Local energies for the Bose–Hubbard model on a star with four arms

The bonds ⟨ij⟩ are 1–2, 1–3, 1–4, 1–5. N bosons have H = −Σ t(bᵢ†bⱼ + bⱼ†bᵢ) + Σ U nᵢ(nᵢ − 1)/2. Enclose the lowest eigenvalue E₀ for
  (a) N = 4; t = 1; U = 2
  (b) N = 4; t = 3; U = 1

Bounds are rounded outwards (lower ones down, upper ones up). Percentages come from the rounded numbers as printed.

(a) Use the symmetric wavefunction ψ of the N positions, labelled by the sites' occupations. A hop from a site with n bosons then carries a factor n. No off-diagonal element is positive, so by Perron–Frobenius some ground state is nonnegative and has every symmetry. Up to the site permutations (2 3 4 5) and (2 3), the amplitudes (with their weights) are ψ₁ on 40000 (1), ψ₂ on 31000 (16), ψ₃ on 22000 (24), ψ₄ on 21100 (72), ψ₅ on 13000 (16), ψ₆ on 12100 (144), ψ₇ on 11110 (96), ψ₈ on 04000 (4), ψ₉ on 03100 (48), ψ₁₀ on 02200 (36), ψ₁₁ on 02110 (144), ψ₁₂ on 01111 (24). The weight w counts the configurations that share an amplitude, times N!/Π nᵢ!. H is symmetric for the squared norm Σ wψ², and ⟨H⟩ = Σ wψ(Hψ)/Σ wψ². On the amplitudes, H acts as
  (Hψ)₁ = 12ψ₁ − 16ψ₂
  (Hψ)₂ = −ψ₁ + 6ψ₂ − 3ψ₃ − 9ψ₄
  (Hψ)₃ = −2ψ₂ + 4ψ₃ − 2ψ₅ − 6ψ₆
  (Hψ)₄ = −2ψ₂ + 2ψ₄ − 4ψ₆ − 4ψ₇
  (Hψ)₅ = −3ψ₃ + 6ψ₅ − ψ₈ − 3ψ₉
  (Hψ)₆ = −ψ₃ − 2ψ₄ + 2ψ₆ − ψ₉ − ψ₁₀ − 2ψ₁₁
  (Hψ)₇ = −3ψ₄ − 3ψ₁₁ − ψ₁₂
  (Hψ)₈ = −4ψ₅ + 12ψ₈
  (Hψ)₉ = −ψ₅ − 3ψ₆ + 6ψ₉
  (Hψ)₁₀ = −4ψ₆ + 4ψ₁₀
  (Hψ)₁₁ = −2ψ₆ − 2ψ₇ + 2ψ₁₁
  (Hψ)₁₂ = −4ψ₇
The row sums are −4, −7, −6, −8, −1, −5, −7, 8, 2, 0, −2, −4, so E₀ ≥ −8 (Gershgorin).

For any positive ψ, the lowest level is a weighted average of the entry-by-entry ratios Hψ/ψ, as the overlap of ψ with that nonnegative ground state shows. So the least ratio is a lower bound (Barta), while ⟨H⟩ is an upper bound. ψ = (6, 6, 4, 5, 2, 3, 4, 1, 1, 2, 2, 3) gives Hψ = (−24, −27, −18, −30, −4, −15, −24, 4, −5, −4, −10, −16), with ratios of about −4, −4.5, −4.5, −6, −2, −5, −6, 4, −5, −2, −5, −5.33. The least gives E₀ ≥ −6, and ⟨H⟩ = (−144 − 2592 − 1728 − 10800 − 128 − 6480 − 9216 + 16 − 240 − 288 − 2880 − 1152)/(36 + 576 + 384 + 1800 + 64 + 1296 + 1536 + 4 + 48 + 144 + 576 + 216) = −4454/835 ≤ −5.3341.

ψ = (14, 15, 9, 14, 4, 7, 12, 1, 3, 3, 5, 9) gives Hψ = (−72, −77, −44, −78, −13, −39, −66, −4, −7, −16, −28, −48), with ratios of about −5.14, −5.13, −4.89, −5.57, −3.25, −5.57, −5.5, −4, −2.33, −5.33, −5.6, −5.33. The least gives E₀ ≥ −28/5 = −5.6, and ⟨H⟩ = (−1008 − 18480 − 9504 − 78624 − 832 − 39312 − 76032 − 16 − 1008 − 1728 − 20160 − 10368)/(196 + 3600 + 1944 + 14112 + 256 + 7056 + 13824 + 4 + 432 + 324 + 3600 + 1944) ≤ −5.4358.

Hence −5.6 ≤ E₀ ≤ −5.4358, a gap of 3.0% of the trial energy's depth below the best unsymmetrized configuration (at 0). Numerically (uncertified) E₀ ≈ −5.4534, so the lower bound has 89% of the slack.

(b) Now
  (Hψ)₁ = 6ψ₁ − 48ψ₂
  (Hψ)₂ = −3ψ₁ + 3ψ₂ − 9ψ₃ − 27ψ₄
  (Hψ)₃ = −6ψ₂ + 2ψ₃ − 6ψ₅ − 18ψ₆
  (Hψ)₄ = −6ψ₂ + ψ₄ − 12ψ₆ − 12ψ₇
  (Hψ)₅ = −9ψ₃ + 3ψ₅ − 3ψ₈ − 9ψ₉
  (Hψ)₆ = −3ψ₃ − 6ψ₄ + ψ₆ − 3ψ₉ − 3ψ₁₀ − 6ψ₁₁
  (Hψ)₇ = −9ψ₄ − 9ψ₁₁ − 3ψ₁₂
  (Hψ)₈ = −12ψ₅ + 6ψ₈
  (Hψ)₉ = −3ψ₅ − 9ψ₆ + 3ψ₉
  (Hψ)₁₀ = −12ψ₆ + 2ψ₁₀
  (Hψ)₁₁ = −6ψ₆ − 6ψ₇ + ψ₁₁
  (Hψ)₁₂ = −12ψ₇
The row sums are −42, −36, −28, −29, −18, −20, −21, −6, −9, −10, −11, −12, so E₀ ≥ −42.

ψ = (6, 4, 3, 3, 2, 2, 2, 1, 1, 1, 1, 1) gives Hψ = (−156, −114, −66, −69, −33, −37, −39, −18, −21, −22, −23, −24), with ratios −26, −28.5, −22, −23, −16.5, −18.5, −19.5, −18, −21, −22, −23, −24. The least gives E₀ ≥ −57/2 = −28.5, and ⟨H⟩ = (−936 − 7296 − 4752 − 14904 − 1056 − 10656 − 7488 − 72 − 1008 − 792 − 3312 − 576)/(36 + 256 + 216 + 648 + 64 + 576 + 384 + 4 + 48 + 36 + 144 + 24) = −4404/203 ≤ −21.6945.

ψ = (20, 12, 7, 7, 4, 4, 4, 2, 2, 2, 2, 3) gives Hψ = (−456, −276, −154, −161, −75, −83, −90, −36, −42, −44, −46, −48), with ratios −22.8, −23, −22, −23, −18.75, −20.75, −22.5, −18, −21, −22, −23, −16. The least gives E₀ ≥ −23, and ⟨H⟩ = (−9120 − 52992 − 25872 − 81144 − 4800 − 47808 − 34560 − 288 − 4032 − 3168 − 13248 − 3456)/(400 + 2304 + 1176 + 3528 + 256 + 2304 + 1536 + 16 + 192 + 144 + 576 + 216) = −377/17 ≤ −22.1764.

Hence −23 ≤ E₀ ≤ −22.1764, a gap of 3.7% of the trial energy's depth below the best unsymmetrized configuration (at 0). Numerically E₀ ≈ −22.2652, so the lower bound has 89% of the slack.